Model of an ion on sidebands of two modes with a cross-Kerr term: lowest level of a sector

A doublet (σz = ±1, σ₊ = σ₋† = |↑⟩⟨↓|) couples to untruncated oscillators a and b. In units of a's quantum,
H = a†a + 2b†b + 1.5σz + 0.25a†a b†b + 0.25(a²σ₊ + a†²σ₋) + 0.6(b†σ₊ + bσ₋).
Enclose the lowest energy E among the states that H connects to |1,0,↓⟩ (one quantum in a, none in b).

Bounds are rounded outwards (lower ones down, upper ones up). Gaps, misses and percentage errors come from the printed numbers.

a²σ₊ annihilates |1,0,↓⟩, and b†σ₊ and a†²σ₋ alternately generate |1,0,↓⟩, |1,1,↑⟩, |3,1,↓⟩, |3,2,↑⟩, |5,2,↓⟩, …. In this chain d(n) = ⟨n|H|n⟩ and β(n) = ⟨n−1|H|n⟩², counting sites from 0.
|2j+1,j,↓⟩: d(2j) = (2j+1) + 2j − 1.5 + 0.25j(2j+1) = 0.5j² + 4.25j − 0.5, β(2j) = 0.0625(2j+1)(2j).
|2j+1,j+1,↑⟩: d(2j+1) = (2j+1) + 2(j+1) + 1.5 + 0.25(2j+1)(j+1) = 0.5j² + 4.75j + 4.75, β(2j+1) = 0.36(j+1).
Thus d = −0.5, 4.75, 4.25, 10, 10, 16.25, 16.75, 23.5, … and β = 0, 0.36, 0.375, 0.72, 1.25, 1.08, 2.625, 1.44, ….

For any weight q > 0, a link can lower the energy by at most qψ(n)² + (β/q)ψ(n−1)², by a completed square. So H ≥ diag R, with R(n) = d(n) − q(n) − β(n+1)/q(n+1) and q(0) = 0. The weights q(2j) = 2j+1 and q(2j+1) = 5(j+1) give, for n ≥ 1,
R(2j) = 0.5j² + 4.25j − 0.5 − (2j+1) − 0.072 = 0.5j² + 2.25j − 1.572,
R(2j+1) = 0.5j² + 4.75j + 4.75 − 5(j+1) − 0.0625(2j+2) = 0.5j² − 0.375j − 0.375.
So R = −0.572, −0.375, 1.178, −0.25, 4.928, … and E ≥ R(0) = −0.572.

Now keep sites 0 to 3 exact. For the tail, q(2j) = 1.25(2j+1) and q(2j+1) = 5(j+1) give, for n ≥ 1,
R(2j) = 0.5j² + 4.25j − 0.5 − 1.25(2j+1) − 0.072 = 0.5j² + 1.75j − 1.822,
R(2j+1) = 0.5j² + 4.75j + 4.75 − 5(j+1) − 0.05(2j+2) = 0.5j² − 0.35j − 0.35.
Beyond site 3, R(n) ≥ R(5) = 0.95 ≥ x = −0.5689, so there the pivots of H − x, eliminated inwards by p(n) = d(n) − x − β(n+1)/p(n+1), are at least q(n). From q(4) = 6.25, rounding down:
p(3): 10.5689 − 1.25/6.25 → 10.3689
p(2): 4.8189 − 0.72/10.3689 → 4.7494
p(1): 5.3189 − 0.375/4.7494 → 5.2399
p(0): 0.0689 − 0.36/5.2399 → 0.0001
All are positive, so E ≥ −0.5689. The state ψ = (200, −23, 3) has Σψ² = 40538 and Σdψ² = −20000 + 2512.75 + 38.25 = −17449, and the links subtract 2(4600√0.36 + 69√0.375) ≥ 5604.5, so ⟨H⟩ ≤ (−17449 − 5604.5)/40538 ≤ −0.5686.

The coupling lowers the level by S = d(0) − E ≈ 0.0687. Each row is a separate certificate, whose pivots keep more digits than the worked ones.
last site kept | lower (pivots) | upper (chain cut there) | gap/S | time
1 | −0.5690 | −0.5676 | 0.020 | 3 ms
2 | −0.568707 | −0.568690 | 2.5e-4 | 3 ms
3 | −0.56870562 | −0.56870533 | 4.2e-6 | 3 ms
4 | −0.5687055042 | −0.5687055030 | 1.7e-8 | 4 ms

The bound −0.572 misses by 4.8% of S, of which 89% is ⟨R⟩ − R(0) and 11% the dropped squares. Uncertified, ⟨a†a⟩ ≈ 1.00, ⟨b†b⟩ ≈ 0.0132 and ⟨σz⟩ ≈ −0.974.

Second-order perturbation theory about site 0 gives −0.5 − 0.36/5.25 ≈ −0.56857143, which is too high by 0.20% of S. Fourth order adds (0.36/5.25²)(0.36/5.25 − 0.375/4.75) ≈ −0.00013552, and the sum, −0.56870695, is too low by 0.0021% of S.

With the couplings scaled by λ, new round weights, and the miss and S taken from each row's upper bound:
λ | bound from the least R | E | its miss/S
0.25 | −0.504500 | [−0.504287, −0.504286] | 5.0%
0.5 | −0.518000 | [−0.517152, −0.517151] | 5.0%
1.5 | −0.66200 | [−0.65496, −0.65495] | 4.5%
2 | −0.8000 | [−0.7764, −0.7763] | 8.6%
3 | −1.310 | [−1.128, −1.127] | 29%